Testing six moments of two qubits

X, Y, Z are Pauli matrices. Does any state have these means?
  (a) ⟨X₂⟩ = 1, ⟨Z₁⟩ = −0.8, ⟨Z₂⟩ = 0, ⟨X₁Z₂⟩ = 0.1, ⟨Y₁Y₂⟩ = 0.1, ⟨Z₁Z₂⟩ = 0
  (b) ⟨X₂⟩ = 0.7, ⟨Z₁⟩ = 0, ⟨Z₂⟩ = −0.8, ⟨X₁Z₂⟩ = −0.8, ⟨Y₁Y₂⟩ = 0.1, ⟨Z₁Z₂⟩ = 0
  (c) ⟨X₂⟩ = 0.9, ⟨Z₁⟩ = 0, ⟨Z₂⟩ = −0.6, ⟨X₁Z₂⟩ = −0.5, ⟨Y₁Y₂⟩ = 0.1, ⟨Z₁Z₂⟩ = −0.2
  (d) ⟨X₂⟩ = −0.8, ⟨Z₁⟩ = 0.4, ⟨Z₂⟩ = −0.2, ⟨X₁Z₂⟩ = 0.3, ⟨Y₁Y₂⟩ = 0.4, ⟨Z₁Z₂⟩ = −0.6

(a) For A = x₁ + x₂·Z₁ + x₃·Z₂ + x₄·iY₁Z₂ + x₅·Y₁Y₂ with real x, every state has ⟨A†A⟩ = xᵀMx ≥ 0. Here Mᵢⱼ is the real part of ⟨Oᵢ†Oⱼ⟩, for the operators O in A:
  M₁₁ = 1; M₁₂ = ⟨Z₁⟩; M₁₃ = ⟨Z₂⟩; M₁₄ = 0; M₁₅ = ⟨Y₁Y₂⟩
  M₂₂ = 1; M₂₃ = ⟨Z₁Z₂⟩; M₂₄ = ⟨X₁Z₂⟩; M₂₅ = 0
  M₃₃ = 1; M₃₄ = 0; M₃₅ = 0
  M₄₄ = 1; M₄₅ = −⟨X₂⟩
  M₅₅ = 1
With the given numbers, M = [[1, −0.8, 0, 0, 0.1], [−0.8, 1, 0, 0.1, 0], [0, 0, 1, 0, 0], [0, 0.1, 0, 1, −1], [0.1, 0, 0, −1, 1]]. No principal 2 × 2 minor is negative. Completing squares,
  10xᵀMx = 10x₃² + (1/10)(10x₁ − 8x₂ + x₅)² + (1/10)(x₂ + 10x₄ − 10x₅)² + (1/350)(35x₂ + 18x₅)² − (359/350)x₅².

The squared forms are independent, so a negative coefficient makes xᵀMx negative for some x, and no state has these means. For example, A = 1 + Z₁ − 2iY₁Z₂ − 2Y₁Y₂ demands 10 + 2⟨Z₁⟩ − 4⟨Y₁Y₂⟩ − 4⟨X₁Z₂⟩ − 8⟨X₂⟩ ≥ 0, but 10 + 2·(−0.8) − 4·0.1 − 4·0.1 − 8 = −0.4.

(b) With the given numbers, M = [[1, 0, −0.8, 0, 0.1], [0, 1, 0, −0.8, 0], [−0.8, 0, 1, 0, 0], [0, −0.8, 0, 1, −0.7], [0.1, 0, 0, −0.7, 1]]. Completing squares,
  10xᵀMx = (2/5)(5x₂ − 4x₄)² + (2/5)(−4x₁ + 5x₃)² + (1/90)(18x₁ + 5x₅)² + (1/90)(18x₄ − 35x₅)² − (35/9)x₅².

No state has these means: A = 2Z₁ + 3iY₁Z₂ + 2Y₁Y₂ demands 17 + 12⟨X₁Z₂⟩ − 12⟨X₂⟩ ≥ 0, but 17 + 12·(−0.8) − 12·0.7 = −1.

(c) With the given numbers, M = [[1, 0, −0.6, 0, 0.1], [0, 1, −0.2, −0.5, 0], [−0.6, −0.2, 1, 0, 0], [0, −0.5, 0, 1, −0.9], [0.1, 0, 0, −0.9, 1]]. Completing squares,
  10xᵀMx = (2/5)(−3x₁ − x₂ + 5x₃)² + (1/10)(−5x₂ + 10x₄ − 9x₅)² + (1/190)(10x₁ − 45x₂ + 19x₅)² + (1/5890)(186x₁ + 37x₂)² − (235/62)x₂².

No state has these means: A = Z₁ + 2iY₁Z₂ + 2Y₁Y₂ demands 9 + 4⟨X₁Z₂⟩ − 8⟨X₂⟩ ≥ 0, but 9 + 4·(−0.5) − 8·0.9 = −0.2.

(d) With the given numbers, M = [[1, 0.4, −0.2, 0, 0.4], [0.4, 1, −0.6, 0.3, 0], [−0.2, −0.6, 1, 0, 0], [0, 0.3, 0, 1, 0.8], [0.4, 0, 0, 0.8, 1]]. Completing squares,
  10xᵀMx = (2/5)(−x₁ − 3x₂ + 5x₃)² + (2/5)(2x₁ + 4x₄ + 5x₅)² + (1/90)(−16x₁ + 15x₂ + 18x₄)² + (1/2610)(116x₁ + 123x₂)² − (55/29)x₂².

No state has these means: A = 2 − 2Z₁ − Z₂ + 3iY₁Z₂ − 3Y₁Y₂ demands 27 − 8⟨Z₁⟩ − 4⟨Z₂⟩ − 12⟨Y₁Y₂⟩ + 4⟨Z₁Z₂⟩ − 12⟨X₁Z₂⟩ + 18⟨X₂⟩ ≥ 0, but 27 − 8·0.4 − 4·(−0.2) − 12·0.4 + 4·(−0.6) − 12·0.3 + 18·(−0.8) = −0.6.